Five particles on a line with contact forces, of masses 1, 1, 3, 3 and 1

In the 1D continuum (ħ = 1), five particles with masses 1, 1, 3, 3 and 1 have
H = p₁²/2 + p₂²/2 + p₃²/6 + p₄²/6 + p₅²/2 + δ(x₁₂) − δ(x₁₃) − δ(x₁₄) − δ(x₂₃) − δ(x₂₄) − 4δ(x₃₄) − 3δ(x₃₅) − 3δ(x₄₅).
E is the bottom of the spectrum at zero total momentum, with no exchange symmetry imposed. Here xᵢⱼ = xᵢ − xⱼ.

Final and intermediate bounds are rounded outwards (lower ones down, upper ones up). Percentage gaps come from the printed bounds.

1. Pairs. If the momentum k is conjugate to a separation x, the lowest level of ak² − gδ(x) is −g²/(4a). A sum of such terms is at least the sum of their minima, and repulsions can be dropped. If each particle splits its kinetic energy equally among its attractive pairs, they get a = 7/24, 7/24, 7/24, 7/24, 1/12, 7/24, 7/24, and E ≥ −(4/(7/24) + 16/(1/12) + 2·9/(7/24))/4 = −468/7 ≥ −66.86.

2. Local energy. The kinks of ψ = exp(−(1/4)(−2|x₁₂| + 3|x₁₃| + 3|x₁₄| + 3|x₂₃| + 3|x₂₄| + 24|x₃₄| + 9|x₃₅| + 9|x₄₅|)) cancel every δ. With the particles in a given order, ψ decays along each gap at a rate that sums the coefficients across it. Let Q = Σ (change of rate at a particle)²/(its mass). With rates in units of 1/4, Hψ/ψ = −(1/32)Q. Up to symmetry, with relative multiplicities marked ×, the orders are
12345 (×2): rates 4, 12, 39, 18; Q = 4² + 8² + 27²/3 + 21²/3 + 18² = 794
12354 (×2): rates 4, 12, 39, 39; Q = 4² + 8² + 27²/3 + 39²/3 = 830
12534 (×2): rates 4, 12, 30, 39; Q = 4² + 8² + 18² + 9²/3 + 39²/3 = 938
13245 (×2): rates 4, 37, 39, 18; Q = 4² + 33²/3 + 2² + 21²/3 + 18² = 854
13254 (×2): rates 4, 37, 39, 39; Q = 4² + 33²/3 + 2² + 39²/3 = 890
13425 (×2): rates 4, 37, 22, 18; Q = 4² + 33²/3 + 15²/3 + 4² + 18² = 794
13452 (×2): rates 4, 37, 22, 4; Q = 4² + 33²/3 + 15²/3 + 18² + 4² = 794
13524 (×2): rates 4, 37, 37, 39; Q = 4² + 33²/3 + 2² + 39²/3 = 890
13542: rates 4, 37, 37, 4; Q = 4² + 33²/3 + 33²/3 + 4² = 758
15234 (×2): rates 4, 22, 30, 39; Q = 4² + 18² + 8² + 9²/3 + 39²/3 = 938
15324 (×2): rates 4, 22, 37, 39; Q = 4² + 18² + 15²/3 + 2² + 39²/3 = 926
31245 (×2): rates 39, 37, 39, 18; Q = 39²/3 + 2² + 2² + 21²/3 + 18² = 986
31254 (×2): rates 39, 37, 39, 39; Q = 39²/3 + 2² + 2² + 39²/3 = 1022
31425 (×2): rates 39, 37, 22, 18; Q = 39²/3 + 2² + 15²/3 + 4² + 18² = 926
31524: rates 39, 37, 37, 39; Q = 39²/3 + 2² + 2² + 39²/3 = 1022
34125 (×2): rates 39, 30, 22, 18; Q = 39²/3 + 9²/3 + 8² + 4² + 18² = 938
By Barta's inequality a worst order, 31254, gives E ≥ −(1/32)·1022 = −511/16 ≥ −31.94.

3. The same ψ as a trial state. An order's weight is its relative multiplicity (1 unless marked) over the product of its rates:
Σ weights = 2/33696 + 2/73008 + 2/56160 + 2/103896 + 2/225108 + 2/58608 + 2/13024 + 2/213564 + 1/21904 + 2/102960 + 2/126984 + 2/1012986 + 2/2194803 + 2/571428 + 1/2082249 + 2/463320 ≤ 0.00043956,
Σ weights·Q = 1588/33696 + 1660/73008 + 1876/56160 + 1708/103896 + 1780/225108 + 1588/58608 + 1588/13024 + 1780/213564 + 758/21904 + 1876/102960 + 1852/126984 + 1972/1012986 + 2044/2194803 + 1852/571428 + 1022/2082249 + 1876/463320 ≥ 0.36304,
so E ≤ −(1/32)·0.36304/0.00043956 ≤ −25.80.

Result: −31.94 ≤ E ≤ −25.80. Relative to the trial state's total binding, 25.80, the gaps are 159% (equal shares) and 23.8% (local energy). Orders equivalent to 31254 hold 0.21% of ψ², and those equivalent to 13452, with the largest weight, hold 34.9%.

The same argument bounds each pair of fragments. Their largest Q (0 for one without attraction) add up to one of these values, each shown for one split:
2345 and 1: 36²/3 + 18²/3 + 18² = 864
1245 and 3: 1² + 5² + 9² + 15²/3 = 182
1234 and 5: 30²/3 + 2² + 2² + 30²/3 = 608
345 and 12: 33²/3 + 15²/3 + 18² = 762
245 and 13: 3² + 9² + 12²/3 + 3² + 3²/3 = 150
234 and 15: 27²/3 + 27²/3 = 486
125 and 34: 24²/3 + 24²/3 = 384
124 and 35: 1² + 5² + 6²/3 + 9²/3 + 9² = 146
So the break-up threshold is at least −(1/32)·864 = −27, which is too low for −25.80 to prove binding.

Second case. Five particles with masses 1, 1, 3, 3 and 1 have
H = p₁²/2 + p₂²/2 + p₃²/6 + p₄²/6 + p₅²/2 − δ(x₁₂) − 2δ(x₁₃) − 2δ(x₁₄) − δ(x₁₅) − 2δ(x₂₃) − 2δ(x₂₄) − δ(x₂₅) − δ(x₃₄) − 6δ(x₃₅) − 6δ(x₄₅).

1. Pairs. If each particle splits its kinetic energy equally among its pairs, they get a = 1/4, 1/6, 1/6, 1/4, 1/6, 1/6, 1/4, 1/12, 1/6, 1/6, and E ≥ −(3/(1/4) + 4·4/(1/6) + 1/(1/12) + 2·36/(1/6))/4 = −138.

2. Local energy. The kinks of ψ = exp(−(1/2)(|x₁₂| + 3|x₁₃| + 3|x₁₄| + |x₁₅| + 3|x₂₃| + 3|x₂₄| + |x₂₅| + 3|x₃₄| + 9|x₃₅| + 9|x₄₅|)) cancel every δ. With rates in units of 1/2, Hψ/ψ = −(1/8)Q. Up to symmetry, with relative multiplicities marked ×, the orders are
12345 (×2): rates 8, 14, 20, 20; Q = 8² + 6² + 6²/3 + 20² = 512
12354 (×2): rates 8, 14, 20, 18; Q = 8² + 6² + 6²/3 + 2² + 18²/3 = 224
12534 (×2): rates 8, 14, 30, 18; Q = 8² + 6² + 16² + 12²/3 + 18²/3 = 512
13245 (×2): rates 8, 20, 20, 20; Q = 8² + 12²/3 + 20² = 512
13254 (×2): rates 8, 20, 20, 18; Q = 8² + 12²/3 + 2² + 18²/3 = 224
13425 (×2): rates 8, 20, 26, 20; Q = 8² + 12²/3 + 6²/3 + 6² + 20² = 560
13452 (×2): rates 8, 20, 26, 8; Q = 8² + 12²/3 + 6²/3 + 18² + 8² = 512
13524 (×2): rates 8, 20, 20, 18; Q = 8² + 12²/3 + 2² + 18²/3 = 224
13542: rates 8, 20, 20, 8; Q = 8² + 12²/3 + 12²/3 + 8² = 224
15234 (×2): rates 8, 26, 30, 18; Q = 8² + 18² + 4² + 12²/3 + 18²/3 = 560
15324 (×2): rates 8, 26, 20, 18; Q = 8² + 18² + 6²/3 + 2² + 18²/3 = 512
31245 (×2): rates 18, 20, 20, 20; Q = 18²/3 + 2² + 20² = 512
31254 (×2): rates 18, 20, 20, 18; Q = 18²/3 + 2² + 2² + 18²/3 = 224
31425 (×2): rates 18, 20, 26, 20; Q = 18²/3 + 2² + 6²/3 + 6² + 20² = 560
31524: rates 18, 20, 20, 18; Q = 18²/3 + 2² + 2² + 18²/3 = 224
34125 (×2): rates 18, 30, 26, 20; Q = 18²/3 + 12²/3 + 4² + 6² + 20² = 608
By Barta's inequality the worst order, 34125, gives E ≥ −(1/8)·608 = −76.

3. The same ψ as a trial state.
Σ weights = 2/44800 + 2/40320 + 2/60480 + 2/64000 + 2/57600 + 2/83200 + 2/33280 + 2/57600 + 1/25600 + 2/112320 + 2/74880 + 2/144000 + 2/129600 + 2/187200 + 1/129600 + 2/280800 ≤ 0.00045057,
Σ weights·Q = 1024/44800 + 448/40320 + 1024/60480 + 1024/64000 + 448/57600 + 1120/83200 + 1024/33280 + 448/57600 + 224/25600 + 1120/112320 + 1024/74880 + 1024/144000 + 448/129600 + 1120/187200 + 224/129600 + 1216/280800 ≥ 0.18169,
so E ≤ −(1/8)·0.18169/0.00045057 ≤ −50.40.

Result: −76 ≤ E ≤ −50.40. Relative to the trial state's total binding, 50.40, the gaps are 174% (equal shares) and 50.8% (local energy). Orders equivalent to 34125 hold 1.6% of ψ², and those equivalent to 13452, with the largest weight, hold 13.3%.

The same argument bounds each pair of fragments. Their largest Q add up to one of these values, each shown for one split:
2345 and 1: 15²/3 + 9²/3 + 5² + 19² = 488
1245 and 3: 15²/3 + 1² + 3² + 11² = 206
1234 and 5: 7² + 5² + 3²/3 + 9²/3 = 104
345 and 12: 12²/3 + 6²/3 + 18² + 1² + 1² = 386
245 and 13: 12²/3 + 2² + 10² + 3² + 3²/3 = 164
234 and 15: 6² + 6²/3 + 1² + 1² = 50
125 and 34: 2² + 2² + 3²/3 + 3²/3 = 14
124 and 35: 4² + 2² + 6²/3 + 9²/3 + 9² = 140
So the break-up threshold is at least −(1/8)·488 = −61, which is too low for −50.40 to prove binding.

Third case. Five particles with masses 3, 3, 1, 1 and 1 have
H = p₁²/6 + p₂²/6 + p₃²/2 + p₄²/2 + p₅²/2 + δ(x₁₂) − 2δ(x₁₃) − 2δ(x₁₄) − δ(x₁₅) − 2δ(x₂₃) − 2δ(x₂₄) − δ(x₂₅) − 2δ(x₃₄) − 4δ(x₃₅) − 4δ(x₄₅).

1. Pairs. If each particle splits its kinetic energy equally among its attractive pairs, they get a = 13/72, 13/72, 13/72, 13/72, 13/72, 13/72, 1/4, 1/4, 1/4, and E ≥ −(4·4/(13/72) + 2/(13/72) + 4/(1/4) + 2·16/(1/4))/4 = −792/13 ≥ −60.93.

2. Local energy. The kinks of ψ = exp(−(1/4)(−6|x₁₂| + 6|x₁₃| + 6|x₁₄| + 3|x₁₅| + 6|x₂₃| + 6|x₂₄| + 3|x₂₅| + 4|x₃₄| + 8|x₃₅| + 8|x₄₅|)) cancel every δ. With rates in units of 1/4, Hψ/ψ = −(1/32)Q. Up to symmetry, with relative multiplicities marked ×, the orders are
12345 (×2): rates 9, 30, 30, 22; Q = 9²/3 + 21²/3 + 8² + 22² = 722
12354 (×2): rates 9, 30, 30, 24; Q = 9²/3 + 21²/3 + 6² + 24² = 786
12534 (×2): rates 9, 30, 40, 24; Q = 9²/3 + 21²/3 + 10² + 16² + 24² = 1106
13245 (×2): rates 9, 21, 30, 22; Q = 9²/3 + 12² + 9²/3 + 8² + 22² = 746
13254 (×2): rates 9, 21, 30, 24; Q = 9²/3 + 12² + 9²/3 + 6² + 24² = 810
13425 (×2): rates 9, 21, 25, 22; Q = 9²/3 + 12² + 4² + 3²/3 + 22² = 674
13452 (×2): rates 9, 21, 25, 9; Q = 9²/3 + 12² + 4² + 16² + 9²/3 = 470
13524 (×2): rates 9, 21, 21, 24; Q = 9²/3 + 12² + 3²/3 + 24² = 750
13542: rates 9, 21, 21, 9; Q = 9²/3 + 12² + 12² + 9²/3 = 342
15234 (×2): rates 9, 25, 40, 24; Q = 9²/3 + 16² + 15²/3 + 16² + 24² = 1190
15324 (×2): rates 9, 25, 21, 24; Q = 9²/3 + 16² + 4² + 3²/3 + 24² = 878
31245 (×2): rates 24, 21, 30, 22; Q = 24² + 3²/3 + 9²/3 + 8² + 22² = 1154
31254 (×2): rates 24, 21, 30, 24; Q = 24² + 3²/3 + 9²/3 + 6² + 24² = 1218
31425 (×2): rates 24, 21, 25, 22; Q = 24² + 3²/3 + 4² + 3²/3 + 22² = 1082
31524: rates 24, 21, 21, 24; Q = 24² + 3²/3 + 3²/3 + 24² = 1158
34125 (×2): rates 24, 40, 25, 22; Q = 24² + 16² + 15²/3 + 3²/3 + 22² = 1394
By Barta's inequality the worst order, 34125, gives E ≥ −(1/32)·1394 = −697/16 ≥ −43.57.

3. The same ψ as a trial state.
Σ weights = 2/178200 + 2/194400 + 2/259200 + 2/124740 + 2/136080 + 2/103950 + 2/42525 + 2/95256 + 1/35721 + 2/216000 + 2/113400 + 2/332640 + 2/362880 + 2/277200 + 1/254016 + 2/528000 ≤ 0.00022858,
Σ weights·Q = 1444/178200 + 1572/194400 + 2212/259200 + 1492/124740 + 1620/136080 + 1348/103950 + 940/42525 + 1500/95256 + 342/35721 + 2380/216000 + 1756/113400 + 2308/332640 + 2436/362880 + 2164/277200 + 1158/254016 + 2788/528000 ≥ 0.16678,
so E ≤ −(1/32)·0.16678/0.00022858 ≤ −22.80.

Result: −43.57 ≤ E ≤ −22.80. Relative to the trial state's total binding, 22.80, the gaps are 167% (equal shares) and 91.1% (local energy). Orders equivalent to 34125 hold 1.7% of ψ², and those equivalent to 13452, with the largest weight, hold 20.6%.

The same argument bounds each pair of fragments. Their largest Q (0 for one without attraction) add up to one of these values, each shown for one split:
2345 and 1: 18² + 10² + 9²/3 + 19² = 812
1245 and 3: 20² + 9²/3 + 3²/3 + 14² = 626
1234 and 5: 16² + 6²/3 + 6²/3 + 16² = 536
345 and 12: 12² + 4² + 16² = 416
245 and 13: 14² + 3²/3 + 11² + 6²/3 + 6² = 368
234 and 15: 10² + 10² + 3²/3 + 3² = 212
125 and 34: 3²/3 + 9²/3 + 6² + 4² + 4² = 98
124 and 35: 12²/3 + 12² + 8² + 8² = 320
So the break-up threshold is at least −(1/32)·812 ≥ −25.38, which is too low for −22.80 to prove binding.